Which orbitals give the best lower bound from a few operators: one C–S π bond and two lone pairs of thioketene

Thioketene (C₂H₂S, SMILES C=C=S, with its heavy atoms numbered from the left). It lies in the yz plane. Bond lengths in Å: C2–S 1.56. We keep 6 electrons in 4 atom-centred combinations of RHF/6-31G orbitals, and freeze the other 24. They are 1 = s(S), 2 = py(C2), 3 = py(S), 4 = px(S).

Let a_p and b_p remove an up and a down electron from orbital p, and E_pq = a_p†a_q + b_p†b_q. Then H = Σ h_pq E_pq + ½ Σ (pq|rs) (E_pq E_rs − δ_qr E_ps) is defined by these rounded integrals, with h_pq = h_qp and (pq|rs) = (qp|rs) = (rs|pq). Any others are set to zero. That can drop small repulsion integrals, apart from their mean field, which we add to h. With that and the rounding, this H is only a model of the active space. Energies are in millihartree.
h11 = −2825, h22 = −1695, h33 = −2401, h44 = −2375, h23 = −136
(11|11) = 561, (11|22) = 253, (11|33) = 471, (11|44) = 445, (22|22) = 621, (22|33) = 289, (22|44) = 293, (33|33) = 482, (33|44) = 410, (44|44) = 442
(12|12) = 2, (13|13) = 93, (14|14) = 83, (23|23) = 5, (24|24) = 2, (34|34) = 25
(11|23) = −8, (22|23) = −10
(12|13) = −7

E₀ is the lowest energy of this finite-basis H for 6 electrons with total spin 0. ⟨H⟩ is linear in the moments γ_pq = ⟨E_pq⟩ and Γ(pq|rs) = ⟨E_pq E_rs⟩ − δ_qr γ_ps, the spin-free one- and two-electron reduced density matrices (RDMs). As H is real, we can take the state to be real, with γ_pq = γ_qp and Γ(pq|rs) = Γ(rs|pq) = Γ(qp|sr). Minimizing ⟨H⟩ over all values of the moments that meet a chosen set of necessary conditions is a semidefinite program, and gives a lower bound (the variational 2-RDM method, or bootstrap).

Our operators are the excitations E_pq, the triplet excitations M_pq = √6 b_p†a_q, the singlet pairs S_pq = b_q a_p + b_p a_q, the triplet pairs T_pq = √6 a_q a_p, the hole pairs S† and T†, and c_p = √2 a_p and c†. The square roots only clear fractions. Averaging a state over all directions of its spin leaves γ and Γ unchanged, so we always do so, for trial states too. Then γ and Γ determine the averages of our operators' products. Normal ordering gives
⟨E_pq†E_rs⟩ = δ_pr γ_qs + Γ(qp|rs)
⟨M_pq†M_rs⟩ = 3δ_pr γ_qs − Γ(qp|rs) − 2Γ(qs|rp)
⟨S_pq†S_rs⟩ = Γ(pr|qs) + Γ(ps|qr)
⟨T_pq†T_rs⟩ = Γ(pr|qs) − Γ(ps|qr)
For holes, add 2δ_pq w_rs + 2δ_rs w_pq − δ_ps w_rq − δ_rq w_ps to each Γ(pq|rs), where w = δ − γ.

The N-representability conditions that we impose are:
- Sum rules, two for the number of electrons and one for the total spin: R = Σ γ_pp − 6, R_pq = Σ_r Γ(pq|rr) − 5γ_pq and V_pq = Σ_r Γ(pr|rq) + γ_pq are zero.
- Box bounds: 0 ≤ γ_pp ≤ 2, 0 ≤ Γ(pp|qq) ≤ 4, and any other γ is within ±1 and Γ within ±2.
- ⟨A†A⟩ ≥ 0 for each single operator A above.
- The square O†O has ⟨O†O⟩ ≥ 0 for every real combination O of the operators in a chosen basis, so that their moment matrix ⟨A†B⟩ is positive semidefinite. It has a block for each type of operator, and the constant 1 counts as type E. Complete blocks give the P (S, T), Q (S†, T†) and G (E, M) conditions. With only two holes, Q alone would already be exact.

This H is small enough to diagonalize, so we do that first. To make a trial state, we take the main kets of the exact lowest state, and optimize and round their amplitudes. This trial state, which we don't normalize, gives an upper bound. In its kets, pq creates the singlet pair a_p†b_q† + a_q†b_p†, and pp creates a_p†b_p†.
ψ = 50|11 33 44⟩ + 46|11 23 44⟩ + 20|11 22 44⟩ − 2|22 33 44⟩
Its energy is U ≈ −9079.118, and its correlation energy, counted from the determinant of its most occupied natural orbitals, is 19.2. The orbitals hold 2.00, 0.71, 1.29 and 2.00 electrons. By the gap we mean U minus the lower bound, and by a gain or loss a rise or fall of the lower bound. We also solve with complete blocks beforehand, and use that bound and E₀ to judge our progress and decide when to stop.

We start with these operators in the basis:
Complete blocks: S, T, T†
The bound is then −9328.3.

A complete block is the same condition in any orbitals, but a few operators are not, and nor are the box bounds. We add up to 8 operators in these orbitals, and then start again in localized orbitals that span the same space. To set that budget, we made a first run in each set of orbitals, not shown here. Each could go past 8 operators while its gap was still large, but had to stop once it had 20 or more. They added 7 and 7 respectively. We took the smallest number, but at least 8. At each step we look for single operators or small groups that would rule out the current minimizer, and shortlist them, mainly by cheap estimates that use ψ. We try each candidate by solving again, and keep the one that raises the bound most per operator. Those that we show or work through are picked afterwards: the winner, and a sample that favours large gains and violations. Choices are made before rounding, and ties or very near ties are broken arbitrarily. Gains, losses and computed bounds follow from the rounded gaps, so a very small gain or loss shows as zero. Moments, matrix entries, weights and other diagnostics are each rounded from unrounded values, so they can disagree in the last digits, or show as zero when small. Numbers are computed in floating point unless they are called proved. Proved bounds are rounded outwards, and the windows between them come from the printed numbers, as do percentages. By the minimizer we mean the optimal moments, taken near their analytic centre if they aren't unique.

The dual solution is a certificate: it writes ⟨H⟩ as the bound plus nonnegative terms, such as weighted squares. A term's slack is its value in ψ, so the slacks add up to the gap and show where the bound, or ψ, falls short. In a tight certificate, an operator's square can therefore have a large weight only if the operator nearly annihilates ψ. A certificate's split into squares isn't unique, so squares that we quote in different places can come from different splits.

Step 1. The gap is 249.2. We try 22 candidates, and show 8.
(a) The minimizer has Γ(14|14) = −1.95 (0.00 in ψ; coefficient 83 in ⟨H⟩, counting every term with this moment), γ11 = 2, γ44 = 1.95, Γ(11|11) = 2 and Γ(44|44) = 1.91. For O = S11† + S44†,
⟨O†O⟩ = [4 − 4γ11 + 2Γ(11|11)] + [4 − 4γ44 + 2Γ(44|44)] + 4Γ(14|14) = 0.00 + 0.02 − 7.80 = −7.78, against less than 0.01 in ψ.
Adding S11† and S44† gains 123.6.
(b) The minimizer has Γ(14|14) = −1.95 (0.00 in ψ; coefficient 83 in ⟨H⟩). For A = M14 and B = M41,
⟨A†A⟩ = 3γ44 − 2Γ(11|44) − Γ(14|41) = 0
⟨A†B⟩ = −3Γ(14|14) = 5.86, ⟨B†B⟩ = 3γ11 − 2Γ(11|44) − Γ(14|41) = 0.14
So O = A − B has ⟨O†O⟩ = −12, against less than 0.1 in ψ.
Adding M14 and M41 gains 123.1.
(c) The minimizer has Γ(14|41) = −1.95. For O = E14 + E41,
⟨O†O⟩ = [γ44 + Γ(14|41)] + [γ11 + Γ(14|41)] + 2Γ(14|14) = 0.00 + 0.05 − 3.90 = −3.85, against less than 0.01 in ψ.
Adding E14 and E41 gains 123.1.
Gains from other candidates: E13, E21 and E31 → 59.1; E34 and E43 → 30.1; M12, M13 and M31 → 64.7; M13 and M31 → 59.1; S11† and S23† → 27.7.
We keep S11† and S44†. Since S11† puts an electron into the nearly full s(S), it nearly annihilates ψ, and its square averages to only 0.0022 there. The new certificate has S11† in the square of S11† + 0.32 S44†, with weight 52, and its cross terms with S11† supply 67 of the coefficient 83 of Γ(14|14) in ⟨H⟩.

Step 2. The gap is 125.6. We try 22 candidates.
Slack in each block or other part of the certificate, leaving out any that rounds to zero: S 114, T 12.
The off-diagonal moments that lower the minimizer's energy most, relative to ψ, are Γ(13|13) = −1.29 (−0.01 in ψ; coefficient 93 in ⟨H⟩), Γ(13|31) = −1.45 (−1.29 in ψ; coefficient 93 in ⟨H⟩) and Γ(34|34) = −0.41 (0.00 in ψ; coefficient 25 in ⟨H⟩).
As a check, we then solve for each operator not yet in block S†, with these gains: S12† → 0.0; S13† → 0.0; S14† → 0.0; S22† → 2.6; S23† → 21.0; S24† → 0.0; S33† → 93.9; S34† → 0.0.
The best of these is also the best of our candidates. We keep S33†, which puts a singlet pair into py(S). To see why S11† and S33† go together, note that S11†|22 33 44⟩ = S33†|11 22 44⟩. These kets have amplitudes −2 and 20 in ψ, so they cancel in S11† + 0.1 S33†. Its square averages to 0 in ψ, against 0.0022 for S11† alone. The new certificate has S33† in the square of S11† + 0.34 S44† + 0.18 S33†, with weight 106, and its cross terms with S33† supply 75 of the coefficient 93 of Γ(13|13) in ⟨H⟩.

If a square averages to −v at the minimizer, forcing it up to zero should raise the bound by about kv²/2, where k is its stiffness. A new operator often gains more than that, since it allows other squares too. One extra solve gives the stiffness of every square: 1/k = gᵀ(∇²Φ)⁻¹g, where g is the gradient of that average with respect to the independent moments, and Φ = −μ Σ log det is the interior-point solver's barrier, summed over the blocks and scalar inequalities, at the central path's point with μ = gap/200. These estimates can be a poor guide, so we leave them out of a step's table, or its set of worked examples, if that has an estimate far above the gap.

Step 3. The gap is 31.7. We try 22 candidates, and show 10.
Terms with most slack, taking at most one from each block: the square of S22 − 0.43 S23 + 0.32 S33 + 0.06 S11 + … with weight 81 has 12; the square of T24 − 0.88 T34 with weight 24 has 9.
(a) The minimizer has Γ(12|13) = 0.48 (0.03 in ψ; coefficient −14 in ⟨H⟩), γ11 = 2.00, γ22 = 0.97, γ33 = 1.20, Γ(11|11) = 2.00, Γ(22|33) = 1.12 and Γ(23|32) = 0.59. For O = S11† − 0.5 S23†,
⟨O†O⟩ = [4 − 4γ11 + 2Γ(11|11)] + 0.25[2 − γ22 − γ33 + Γ(22|33) + Γ(23|32)] − 2Γ(12|13) = 0.00 + 0.39 − 0.96 = −0.57, against 0.25 in ψ.
Adding S23† would give the enlarged matrix the lowest eigenvalue −0.62, whose eigenvector's square has stiffness 14, which suggests a gain of 2.7. It gains 21.8.
(b) The minimizer has Γ(22|23) = 0.16 (0.26 in ψ; coefficient −20 in ⟨H⟩), γ23 = 0.91 and Γ(22|22) = 0.03. For O = M23 − 0.6 M22,
⟨O†O⟩ = [3γ33 − 2Γ(22|33) − Γ(23|32)] + 0.36[3γ22 − 3Γ(22|22)] − 1.2[3γ23 − 3Γ(22|23)] = 0.77 + 1.02 − 2.70 = −0.91, against 0.42 in ψ.
Adding M22 and M23 would give eigenvalue −0.65 and stiffness 76, so we expect 16. They gain 16.4.
(c) The minimizer has Γ(12|31) = −0.817 (−0.90 in ψ; coefficient −14 in ⟨H⟩), Γ(11|23) = 1.90 (1.80 in ψ; coefficient −16 in ⟨H⟩), γ11 = 2.000 and Γ(11|11) = 2.000. For O = M11 + 0.3 M23,
⟨O†O⟩ = [3γ11 − 3Γ(11|11)] + 0.09[3γ33 − 2Γ(22|33) − Γ(23|32)] − 0.6[Γ(11|23) + 2Γ(12|31)] = 0.000 + 0.069 − 0.160 = −0.091, against 0.19 in ψ.
Adding M11 and M23 would give eigenvalue −0.080 and stiffness 490, so we expect 1.6. They gain 3.2.
Gains from other candidates: E11, E22 and E32 → 24.6; M13 and M21 → 3.0; M13, M21 and M31 → 11.6; M21 and M31 → 9.6; M23 and M33 → 3.7; S22† → 5.0; S22† and S23† → 30.8.
We keep S23†, which puts a singlet pair into py(C2) and py(S). Note that S33†|11 22 44⟩ = −S23†|11 23 44⟩. These kets have amplitudes 20 and 46 in ψ, so they cancel in S33† + 0.43 S23†. Its square averages to less than 0.0001 in ψ, against 0.22 for S33† alone. The new certificate has S23† in the square of S33† + 0.34 S23† − 0.06 S11† + …, with weight 124, and its cross terms with S23† supply −169 of the coefficient −272 of γ23 in ⟨H⟩.

Step 4. The gap is 9.90. We try 22 candidates, and show 9.
Terms with most slack: the square of T24 − 0.8 T34 with weight 22 has 6.0; the square of S33† + 0.33 S23† + 0.11 S44† + 0.07 S11† with weight 126 has 1.5.
(a) The minimizer has Γ(22|33) = 0.96 (0.60 in ψ), γ33 = 1.29, Γ(23|32) = 0.48, Γ(23|33) = 0.68 and Γ(33|33) = 0.64. For O = M23 + 0.9 M33,
⟨O†O⟩ = [3γ33 − 2Γ(22|33) − Γ(23|32)] + 0.81[3γ33 − 3Γ(33|33)] − 5.4Γ(23|33) = 1.47 + 1.58 − 3.67 = −0.62, against 0.062 in ψ.
Adding M23 and M33 would give eigenvalue −0.37 and stiffness 100, so we expect 6.8. They gain 8.87.
(b) The minimizer has γ22 = 0.87 (0.71 in ψ), γ23 = 0.90, Γ(22|22) = 0.07 and Γ(22|23) = 0.22. For O = S22† + 0.8 S23†,
⟨O†O⟩ = [4 − 4γ22 + 2Γ(22|22)] + 0.64[2 − γ22 − γ33 + Γ(22|33) + Γ(23|32)] + 1.6[2Γ(22|23) − 2γ23] = 0.66 + 0.82 − 2.18 = −0.70, against 0.10 in ψ.
Adding S22† would give eigenvalue −0.47 and stiffness 20, so we expect 2.2. It gains 9.01.
(c) The minimizer has Γ(12|31) = −0.817 (−0.90 in ψ; coefficient −14 in ⟨H⟩), Γ(11|23) = 1.88 (1.80 in ψ; coefficient −16 in ⟨H⟩), γ11 = 1.999 and Γ(11|11) = 1.999. For O = M11 + 0.2 M23,
⟨O†O⟩ = [3γ11 − 3Γ(11|11)] + 0.04[3γ33 − 2Γ(22|33) − Γ(23|32)] − 0.4[Γ(11|23) + 2Γ(12|31)] = 0.000 + 0.059 − 0.098 = −0.039, against 0.084 in ψ.
Adding M11 and M23 would give eigenvalue −0.039 and stiffness 1400, so we expect 1.1. They gain 1.70.
Gains from other candidates: E11, E22 and E32 → 8.68; E12 and E13 → 2.23; M11 and M32 → 2.17; M21 and M31 → 2.29; M23 and M32 → 0.13; M24 and M42 → 0.05.
We keep S22†, which puts a singlet pair into py(C2). The operator S22† + 1.4 S23† puts an electron into the bonding combination of py(C2) and py(S), φ2 + 1.4φ3 (where φ_p is orbital p), which already holds 1.95 electrons. So its square averages to only 0.12 in ψ, against 1.4 for S22† alone. The new certificate has S22† in the square of S22† + 0.85 S23† − 0.53 S33† + …, with weight 46, and its cross terms with S22† supply −155 of the coefficient −272 of γ23 in ⟨H⟩.

Step 5. The gap is 0.893. We try 14 candidates, and show 11.
(a) The minimizer has Γ(23|44) = 1.772 (1.805 in ψ; coefficient 0 in ⟨H⟩) and Γ(24|43) = −0.928 (−0.902 in ψ; coefficient 0 in ⟨H⟩). For A = M42 and B = M43,
⟨A†A⟩ = 3γ22 − 2Γ(22|44) − Γ(24|42) = 0.00
⟨A†B⟩ = 3γ23 − 2Γ(23|44) − Γ(24|43) = 0.08, ⟨B†B⟩ = 3γ33 − 2Γ(33|44) − Γ(34|43) = 0.00
So O = A − B has ⟨O†O⟩ = −0.16, against 0 in ψ.
Adding M42 and M43 gains 0.805.
(b) The minimizer has Γ(23|44) = 1.772 (1.805 in ψ; coefficient 0 in ⟨H⟩) and Γ(24|43) = −0.928 (−0.902 in ψ; coefficient 0 in ⟨H⟩). For A = S24† and B = S34†,
⟨A†A⟩ = 2 − γ22 − γ44 + Γ(22|44) + Γ(24|42) = 0
⟨A†B⟩ = −γ23 + Γ(23|44) + Γ(24|43) = −0.056, ⟨B†B⟩ = 2 − γ33 − γ44 + Γ(33|44) + Γ(34|43) = 0
So O = A + B has ⟨O†O⟩ = −0.11, against 0 in ψ.
Adding S24† and S34† gains 0.808, though neither helps alone.
Gains from other candidates: E12 and E13 → 0.783; E42 and E43 → 0.805; M11, M23 and M32 → 0.807; M11 and M32 → 0.753; M12 and M13 → 0.783; M23, M32 and M44 → 0.808; M23 and M44 → 0.197; M32 and M44 → 0.670; S12† and S13† → 0.807.
We keep S24† and S34†. Since S24† puts an electron into the nearly full px(S), it nearly annihilates ψ, and its square averages to about 0 there. The new certificate has S24† in the square of S24† + 0.28 S34†, with weight 27.

With 7 operators added, the bound is −9079.203 and the gap is 0.085. We stop here, because little is left to gain in this way.

For a proof in whole numbers, we take the conditions that we chose, and leave out operators or split blocks wherever that loses little. We then search for whole numbers near their sum-of-squares certificate for 400⟨H⟩, by lattice reduction and simulated annealing, having found nothing good enough for 20⟨H⟩, 40⟨H⟩ or 100⟨H⟩. Each Gram matrix Z below is given by its lower triangle. It is positive semidefinite, since in Gaussian elimination every pivot is positive, and so Σ Z_AB ⟨A†B⟩ ≥ 0.

S23: 19902
S22: −16268 13402
S33: −11732 9546 6935
S11: −420 342 248 9
S44: −192 155 114 4 2
Pivots: 19902, 104, 0.76, 0.10, 0.05

S11†: 128331
S33†: 9052 56908
S44†: 8296 2386 44887
S23†: −980 14732 192 25318
S22†: −142 −9046 45 17268 19475
Pivots: 128331, 56270, 44293, 21416, 0.03

S34†: 103332
S24†: 3000 30466
Pivots: 103332, 30379

T24†: 77308
T34†: 200 70708
Pivots: 77308, 70707

Single squares, with |O|² = O†O: 178529|S14†|² + 200683|S13†|² + 94017|S12†|² + 72708|T14†|²
Sum rules: −7283 R − 37740 R11 + 44923 R22 − 6400 R23 + 25457 R33 − 35497 R44 − 106740 V11 + 13523 V22 − 5600 V23 − 56743 V33 + 34119 V44
Subtract the averages of all these from 400⟨H⟩. For example, these coefficients of 400⟨H⟩ split as follows:
γ23: −108800 = −134000 (S†) − 1200 (T†) + 26400 (sum rules)
Γ(11|23): −6400 = −6400 (sum rules)
Γ(12|21): 800 = 94017 (single squares) − 93217 (sum rules)
Γ(12|31): −5600 = −5600 (sum rules)
Γ(13|31): 37200 = 200683 (single squares) − 163483 (sum rules)
Γ(14|41): 33200 = 105821 (single squares) − 72621 (sum rules)
Γ(22|23): −8000 = −65072 (S) + 69072 (S†) − 12000 (sum rules)
Γ(23|32): 2000 = 19902 (S) + 25318 (S†) − 43220 (sum rules)
Γ(24|42): 800 = 30466 (S†) − 77308 (T†) + 47642 (sum rules)
Γ(34|43): 10000 = 103332 (S†) − 70708 (T†) − 22624 (sum rules)
The remainder is −3631136 − 274γ44, which by the box bounds is at least −3631684.
So E₀ ≥ −3631684/400. The computed bound was −9079.203, so this shorter proof gives up 0.007.

With the trial state, we have proved −9079.210 ≤ E₀ ≤ −9079.117, a window of 0.093, or 0.48% of ψ's correlation energy. Our earlier diagonalization gave E₀ ≈ −9079.190, so the lower bound is off by 0.020 and the upper by 0.073.

Now take localized orbitals. In terms of the first set of orbitals χ, they are:
1 = s(S) ≈ χ1
2 = πy(C2–S) ≈ 0.56χ2 + 0.83χ3
3 = px(S) ≈ χ4
4 = πy*(C2–S) ≈ 0.83χ2 − 0.56χ3
The integrals are rounded afresh, so E₀ may change a little:
h11 = −2825, h22 = −2300, h33 = −2373, h44 = −1795, h24 = 279
(11|11) = 561, (11|22) = 394, (11|33) = 445, (11|44) = 329, (22|22) = 409, (22|33) = 372, (22|44) = 396, (33|33) = 442, (33|44) = 331, (44|44) = 482
(12|12) = 58, (13|13) = 83, (14|14) = 38, (23|23) = 18, (24|24) = 111, (34|34) = 9
(11|24) = −104, (22|24) = −16, (33|24) = −55, (44|24) = 77
(12|14) = −45, (23|34) = −10

As before, we first diagonalize H, solve with complete blocks, and make a trial state:
ψ = 50|11 22 33⟩ − 8|11 33 44⟩ + 2|11 24 33⟩ − |22 33 44⟩
Its energy is U ≈ −9076.329, and its correlation energy, counted from its first ket, is 18.3. The orbitals hold 2.00, 1.95, 2.00 and 0.05 electrons.

With the same starting basis, the bound is −9375.2.

Step 1. The gap is 298.9. We try 22 candidates, and show 10.
Slack by part: single operators 7, S 290, T 2.
Terms with most slack: the square of S11 + 0.6 S33 + 0.4 S22 − 0.38 S24 + … with weight 37 has 213.
(a) The minimizer has Γ(13|13) = −1.88 (0.00 in ψ; coefficient 83 in ⟨H⟩), γ11 = 2, γ33 = 1.80 and Γ(13|31) = −1.80. For O = E13 + 0.9 E31,
⟨O†O⟩ = [γ33 + Γ(13|31)] + 0.81[γ11 + Γ(13|31)] + 1.8Γ(13|13) = 0.00 + 0.16 − 3.38 = −3.22, against less than 0.01 in ψ.
Adding E13 and E31 would give eigenvalue −1.8 and stiffness 180, so we expect 292. They gain 96.8.
(b) The minimizer has Γ(11|11) = 2 and Γ(33|33) = 1.77. For O = S11† + S33†,
⟨O†O⟩ = [4 − 4γ11 + 2Γ(11|11)] + [4 − 4γ33 + 2Γ(33|33)] + 4Γ(13|13) = 0.00 + 0.34 − 7.52 = −7.18, against less than 0.01 in ψ.
Adding S11† and S33† would give eigenvalue −3.6 and stiffness 59, so we expect 382, except that a gain can't exceed the gap. They gain 98.2.
(c) The minimizer has Γ(12|14) = 0.43 (0.00 in ψ; coefficient −90 in ⟨H⟩), γ44 = 0.20, Γ(11|22) = 4.00, Γ(11|44) = 0.40, Γ(12|21) = −2.00 and Γ(14|41) = −0.20. For O = M14 + M21,
⟨O†O⟩ = [3γ44 − 2Γ(11|44) − Γ(14|41)] + [3γ11 − 2Γ(11|22) − Γ(12|21)] − 6Γ(12|14) = 0.00 + 0.00 − 2.58 = −2.58, against 0.15 in ψ.
Adding M14 and M21 would give eigenvalue −1.3 and stiffness 50, so we expect 42. They gain 29.1.
Gains from other candidates: E12 and E14 → 42.4; M11 and M24 → 42.4; M12 and M14 → 42.4; M12 and M21 → 44.1; M13 and M31 → 97.0; S22† and S24† → 25.1; S24† and S33† → 18.9.
We keep S11† and S33†. The new certificate has S11† in the square of S11† + 0.06 S33†, with weight 233, and its cross terms with S11† supply 58 of the coefficient 83 of Γ(13|13) in ⟨H⟩.

Step 2. The gap is 200.7. We try 23 candidates, and show 9.
Slack by part: single operators 5, S 189, S† 1, T 6.
Terms with most slack: the square of S11 + 0.84 S22 + 0.74 S44 − 0.35 S24 + … with weight 21 has 128.
Off the diagonal, the energy is lowered most by Γ(12|12) = −1.89 (0.01 in ψ; coefficient 58 in ⟨H⟩), Γ(11|24) = 0.62 (0.13 in ψ; coefficient −208 in ⟨H⟩), Γ(12|14) = 0.66 (0.00 in ψ; coefficient −90 in ⟨H⟩) and Γ(24|33) = 0.61 (0.13 in ψ; coefficient −110 in ⟨H⟩).
add | lowest eigenvector of the enlarged matrix | eigenvalue −v | eigenvector's square in ψ | k | kv²/2 | gain
E12, E14 | 0.7 E12 − 0.7 E14 | −0.42 | 0.001 | 410 | 36 | 59.5
E12, E14, E21 | 0.7 E21 + 0.7 E12 − 0.3 E14 | −2.2 | 0.03 | 78 | 189 | 154.2
E12, E41 | 0.9 E12 − 0.3 E41 | −0.24 | 0.23 | 670 | 19 | 30.8
M11, M24 | 0.7 M11 + 0.7 M24 | −1.3 | 0.07 | 45 | 38 | 59.5
M12, M21 | 0.7 M12 − 0.7 M21 | −5.7 | 0.10 | 7.2 | 117 | 45.0
M21, M41 | M21 + 0.3 M41 | −0.45 | 0.53 | 78 | 7.9 | 10.1
M32, M34 | 0.8 M34 + 0.5 M32 | −0.66 | 0 | 6.8 | 1.5 | 1.3
S22† | 0.7 S22† + 0.7 S11† + 0.2 S33† | −3.9 | 0.06 | 36 | 274 | 68.4
S24† | 0.7 S11† − 0.7 S24† + 0.06 S33† | −1.3 | <0.01 | 140 | 118 | 55.7
We keep S22†, which puts a singlet pair into πy(C2–S).

Step 3. The gap is 132.3. We try 22 candidates, and show 11.
Terms with most slack: the square of S24 − 0.63 S11 − 0.41 S44 − 0.14 S22 + … with weight 36 has 59.
(a) The minimizer has Γ(12|14) = 0.84 (0.00 in ψ; coefficient −90 in ⟨H⟩). For A = S11† and B = S24†,
⟨A†A⟩ = 4 − 4γ11 + 2Γ(11|11) = 0.01
⟨A†B⟩ = 2Γ(12|14) = 1.69, ⟨B†B⟩ = 2 − γ22 − γ44 + Γ(22|44) + Γ(24|42) = 0
So O = A − B has ⟨O†O⟩ = −3.4, against less than 0.01 in ψ.
Adding S24† would give eigenvalue −1.7 and stiffness 120, so we expect 173, except that a gain can't exceed the gap. It gains 85.7.
(b) The minimizer has Γ(12|14) = 0.84 (0.00 in ψ; coefficient −90 in ⟨H⟩), γ11 = 2.00, γ22 = 2.00, Γ(11|22) = 3.99, Γ(11|44) = 1.47, Γ(12|21) = −1.99 and Γ(14|41) = −0.74. For O = M12 + 0.5 M41,
⟨O†O⟩ = [3γ22 − 2Γ(11|22) − Γ(12|21)] + 0.25[3γ11 − 2Γ(11|44) − Γ(14|41)] − 3Γ(12|14) = 0.01 + 0.95 − 2.52 = −1.56, against 1.5 in ψ.
Adding M12 and M41 would give eigenvalue −1.3 and stiffness 36, so we expect 30. They gain 52.3.
(c) The minimizer has γ44 = 0.74. For O = M14 + M21,
⟨O†O⟩ = [3γ44 − 2Γ(11|44) − Γ(14|41)] + [3γ11 − 2Γ(11|22) − Γ(12|21)] − 6Γ(12|14) = 0.02 + 0.01 − 5.04 = −5.01, against 0.15 in ψ.
Adding M14 and M21 would give eigenvalue −2.5 and stiffness 41, so we expect 128. They gain 68.8.
Gains from other candidates: E14 and E21 → 68.8; E14 and E41 → 33.3; M11 and M24 → 82.8; M11 and M42 → 39.7; M14 and M41 → 39.2; M21 and M41 → 26.1; M42 and M44 → 5.6; S44† → 69.7.
We keep S24†, which puts a singlet pair into πy(C2–S) and πy*(C2–S).

Step 4. The gap is 46.6. We try 22 candidates, and show 9.
Slack by part: S 42.2, S† 3.2, T 1.2.
(a) The minimizer has Γ(22|44) = 0.56 (0.00 in ψ), Γ(11|24) = 0.62 (0.13 in ψ; coefficient −208 in ⟨H⟩), Γ(12|41) = 0.15 (−0.07 in ψ; coefficient −90 in ⟨H⟩), γ11 = 2.00, γ44 = 0.29, Γ(11|11) = 2.00 and Γ(24|42) = −0.28. For O = M11 + M24,
⟨O†O⟩ = [3γ11 − 3Γ(11|11)] + [3γ44 − 2Γ(22|44) − Γ(24|42)] − 2[Γ(11|24) + 2Γ(12|41)] = 0.00 + 0.03 − 1.84 = −1.81, against 0.15 in ψ.
Adding M11 and M24 would give eigenvalue −0.89 and stiffness 41, so we expect 16. They gain 32.2.
(b) The minimizer has Γ(11|24) = 0.62 (0.13 in ψ; coefficient −208 in ⟨H⟩) and Γ(12|41) = 0.15 (−0.07 in ψ; coefficient −90 in ⟨H⟩). For A = S12† and B = S14†,
⟨A†A⟩ = 2 − γ11 − γ22 + Γ(11|22) + Γ(12|21) = 0
⟨A†B⟩ = −γ24 + Γ(11|24) + Γ(12|41) = 0.61, ⟨B†B⟩ = 2 − γ11 − γ44 + Γ(11|44) + Γ(14|41) = 0
So O = A − B has ⟨O†O⟩ = −1.2, against 0 in ψ.
Adding S12† and S14† would give eigenvalue −0.61 and stiffness 100, so we expect 19. They gain 34.1, though neither helps alone.
Gains from other candidates: E11, E24 and E42 → 9.4; E12 and E14 → 34.1; M11, M24 and M42 → 38.9; M11 and M42 → 12.9; M12 and M14 → 34.1; M42 and M44 → 1.5; S44† → 14.9.
We keep S12† and S14†.

Step 5. The gap is 12.48. We try 10 candidates, and show 7.
Terms with most slack: the square of S34 − 0.17 S23 with weight 80 has 7.2; the square of S24† + 0.89 S11† + 0.16 S33† + 0.14 S22† with weight 65 has 1.6.
(a) The minimizer has Γ(22|22) = 1.88 (1.94 in ψ), Γ(24|24) = −0.45 (−0.31 in ψ; coefficient 111 in ⟨H⟩), γ22 = 1.940, γ44 = 0.12 and Γ(44|44) = 0.12. For O = S22† + 0.2 S44†,
⟨O†O⟩ = [4 − 4γ22 + 2Γ(22|22)] + 0.04[4 − 4γ44 + 2Γ(44|44)] + 0.8Γ(24|24) = 0.00 + 0.15 − 0.36 = −0.21, against 0.006 in ψ.
Adding S44† would give eigenvalue −0.30 and stiffness 180, so we expect 8.1. It gains 12.37.
(b) The minimizer has Γ(44|44) = 0.119 (0.05 in ψ), Γ(24|44) = −0.057 (−0.01 in ψ; coefficient 154 in ⟨H⟩), Γ(22|44) = 0.12 (0.00 in ψ), γ44 = 0.119 and Γ(24|42) = −0.06. For O = M44 − 0.6 M24,
⟨O†O⟩ = [3γ44 − 3Γ(44|44)] + 0.36[3γ44 − 2Γ(22|44) − Γ(24|42)] + 3.6Γ(24|44) = 0.000 + 0.064 − 0.205 = −0.141, against 0.018 in ψ.
Adding M24 and M44 would give eigenvalue −0.10 and stiffness 1600, so we expect 8.0. They gain 6.03.
(c) The minimizer has Γ(24|33) = 0.53 (0.13 in ψ; coefficient −110 in ⟨H⟩), γ33 = 1.942 (2.00 in ψ), Γ(23|32) = −1.82 (−1.95 in ψ; coefficient 18 in ⟨H⟩), Γ(22|33) = 3.821, Γ(23|34) = −0.18, Γ(33|44) = 0.12 and Γ(34|43) = −0.06. For O = M23 + 0.2 M43,
⟨O†O⟩ = [3γ33 − 2Γ(22|33) − Γ(23|32)] + 0.04[3γ33 − 2Γ(33|44) − Γ(34|43)] − 0.4[Γ(23|34) + 2Γ(24|33)] = 0.004 + 0.226 − 0.352 = −0.122, against 0.31 in ψ.
Adding M23 and M43 would give eigenvalue −0.12 and stiffness 65, so we expect 0.47. They gain 0.36.
Gains from other candidates: E14 and E41 → 1.08; E24 and E42 → 2.34; M14 and M41 → 1.18; M24 and M42 → 4.74.
We keep S44†, which puts a singlet pair into πy*(C2–S). Note that S22†|11 33 44⟩ = S44†|11 22 33⟩. These kets have amplitudes −8 and 50 in ψ, so they cancel in S22† + 0.16 S44†. Its square averages to 0 in ψ, against 0.10 for S22† alone. The new certificate has S44† in the square of S24† + 0.87 S22† + 0.76 S11† + 0.19 S44† + …, with weight 46, and its cross terms with S44† supply 31 of the coefficient 111 of Γ(24|24) in ⟨H⟩.

With 7 operators added, the bound is −9076.437 and the gap is 0.108. We stop here, because little is left to gain in this way.

For a proof in whole numbers, we take the conditions that we chose, and leave out operators or split blocks wherever that loses little. We then search for whole numbers near their sum-of-squares certificate for 100⟨H⟩, by lattice reduction and simulated annealing, having found nothing good enough for 20⟨H⟩ or 40⟨H⟩. Each Gram matrix Z below is given by its lower triangle. It is positive semidefinite, since in Gaussian elimination no pivot is negative, and a zero pivot has only zeros beside it, and so Σ Z_AB ⟨A†B⟩ ≥ 0.

S44: 11750
S24: 6235 3416
S22: 1633 865 227
S11: 216 116 30 4
S33: 108 58 15 2 1
Pivots: 11750, 107, 0.03, 0.01, 0

S11†: 25770
S24†: −2366 18468
S22†: 1420 1585 6621
S33†: 2073 −558 435 4245
S44†: 734 865 1142 117 230
Pivots: 25770, 18251, 6382, 4051, 0.26

S12†: 30972
S14†: −4200 30040
Pivots: 30972, 29470

T34†: 54844
T23†: −700 54194
Pivots: 54844, 54185

Single squares, with |O|² = O†O: 10137|S34†|² + 9319|S23†|² + 31327|S13†|² + 54380|T24†|²
Sum rules: 80743 R + 24006 R11 − 15578 R22 − 12400 R24 − 10735 R33 − 21146 R44 − 47504 V11 + 22332 V22 − 600 V24 + 24343 V33 + 21264 V44
Subtract the averages of all these from 100⟨H⟩. For example, these coefficients of 100⟨H⟩ split as follows:
γ24: 55800 = −1400 (S†) − 4200 (T†) + 61400 (sum rules)
Γ(12|21): 5800 = 30972 (S†) − 25172 (sum rules)
Γ(13|31): 8300 = 31327 (single squares) − 23161 (sum rules) + 134 (remainder)
Γ(23|32): 1800 = 9319 (single squares) − 54194 (T†) + 46675 (sum rules)
Γ(24|24): 11100 = 6532 (S) + 4568 (S†)
The remainder is −904040 − 290γ11 − 1184γ33 − 98Γ(11|33) + 134Γ(13|31) + 60Γ(22|44) + 22Γ(44|44), which by the box bounds is at least −907648.
So E₀ ≥ −907648/100. The computed bound was −9076.437, so this shorter proof gives up 0.043.

With the trial state, we have proved −9076.480 ≤ E₀ ≤ −9076.329, a window of 0.151, or 0.83% of ψ's correlation energy. Our earlier diagonalization gave E₀ ≈ −9076.380, so the lower bound is off by 0.100 and the upper by 0.051.

Each set of orbitals has its own trial state, and complete blocks would leave them gaps of 0.072 and 0.051. So to compare them, we give how far each gap is above that:
operators added, at most | atom-centred orbitals | localized orbitals
0 | 249.1 | 298.8
1 | 249.1 | 298.8
3 | 31.6 | 132.2
4 | 9.83 | 46.5
6 | 0.821 | 12.43
7 | 0.013 | 0.057